Frustrating spins 1 and 3/2 on a 7-site fragment of the face-centred cubic lattice

Sites 1, 2, 3, 5, 6, 7 have spin s = 3/2; site 4 has spin s = 1. H = Σ J Sᵢ·Sⱼ over 9 bonds:
J = 2 on 1–2, 2–5, 3–5, 5–6, 5–7
J = 1 on 4–5
J = x on 2–4, 3–4, 6–7
As x rises from 0, bound the first point x* at which the ground state's total spin changes.

Bounds are rounded outwards (lower ones down, upper ones up), and the intercepts and slopes of the states' lines are rounded up. Percentages come from the printed bounds.

Write H = A + xB. For x ≤ 0, Lieb–Mattis applies to the sublattices {1,5} and {2,3,4,6,7}, of spins 2×3/2 = 3 and 4×3/2 + 1 = 7, so S = 4. Let E be the lowest energy with S = 4, and F that of the other 10 sectors. Certified diagonalization (<0.1 s) gives, at x = 0:
S | multiplets | energy ≥ | slope ⟨B⟩ ≤
0 | 90 | −19.775 | −6.059
1 | 244 | −22.692 | −3.918
2 | 330 | −25.634 | −0.839
3 | 336 | −26.951 | 1.874
4 | 280 | −28.458 | 4.979
5 | 195 | −26.561 | 4.806
6 | 114 | −23.326 | 4.892
7 | 55 | −18.204 | 5.189
The 3 sectors left out have energy ≥ −6.198.

Split B into solvable pieces, with S(…) summing spins:
  S₄·S(2,3) ≥ −1×(3 + 1) = −4
  S₆·S₇ ≥ −(3/2)×(3/2 + 1) = −3.75
So B ≥ −4 − 3.75 = −7.75. By Weyl, F ≥ −26.951 − 7.75x while E's state at x = 0 gives E ≤ −28.457 + 4.979x, so x* ≥ 1.506/12.729 ≥ 0.118.

E and F are concave, so they lie above their chords and below their states' lines ⟨A⟩ + x⟨B⟩. The spin holds while one of E's lines is under F's chords, and has changed once one of F's lines is under E's chords. A coarse scan first finds the spin changed at x = 0.5, so start there.
x = 0.5: E ≥ −26.062 with line −28.274 + 4.427x, and F ≥ −26.247 (S = 3) with line −26.752 + 1.013x.
  −28.274 + 4.427x minus F's chord is −1.323 at 0 and 0.1865 at 0.5, so x* ≥ 0.5×1.323/1.5095 ≥ 0.438.
  −26.752 + 1.013x minus E's chord is 1.706 at 0 and −0.1835 at 0.5, so x* ≤ 0.5×1.706/1.8895 ≤ 0.452.
x = 0.445: E ≥ −26.309 with line −28.3383 + 4.5606x, and F ≥ −26.3046 (S = 3) with line −26.7945 + 1.1012x.
  [0, 0.445] is safe: at worst, at 0.445, −26.308 < −26.305.
  −28.3383 + 4.5606x minus F's chord is −0.004233 at 0.445 and 0.189 at 0.5, so x* ≥ 0.445 + 0.055×0.004233/0.193233 ≥ 0.4462.
  −26.7945 + 1.1012x minus E's chord is 0.004534 at 0.445 and −0.1819 at 0.5, so x* ≤ 0.445 + 0.055×0.004534/0.186434 ≤ 0.4464.

So 0.4462 ≤ x* ≤ 0.4464. The width is 0.045% of the lower end, and Weyl's bound reached 26% of that end. To first order in x, S = 3 would cross at (−26.951 + 28.458)/(4.979 − 1.874) ≈ 0.485. Classical spins start to cant near 0.429. Further diagonalization finds a ground state with S = 3 at x = 0.448 and 0.5; S = 1 at x = 1; S = 0 at x = 1.5, 2 and 3; S = 1 at x = 5 and 10.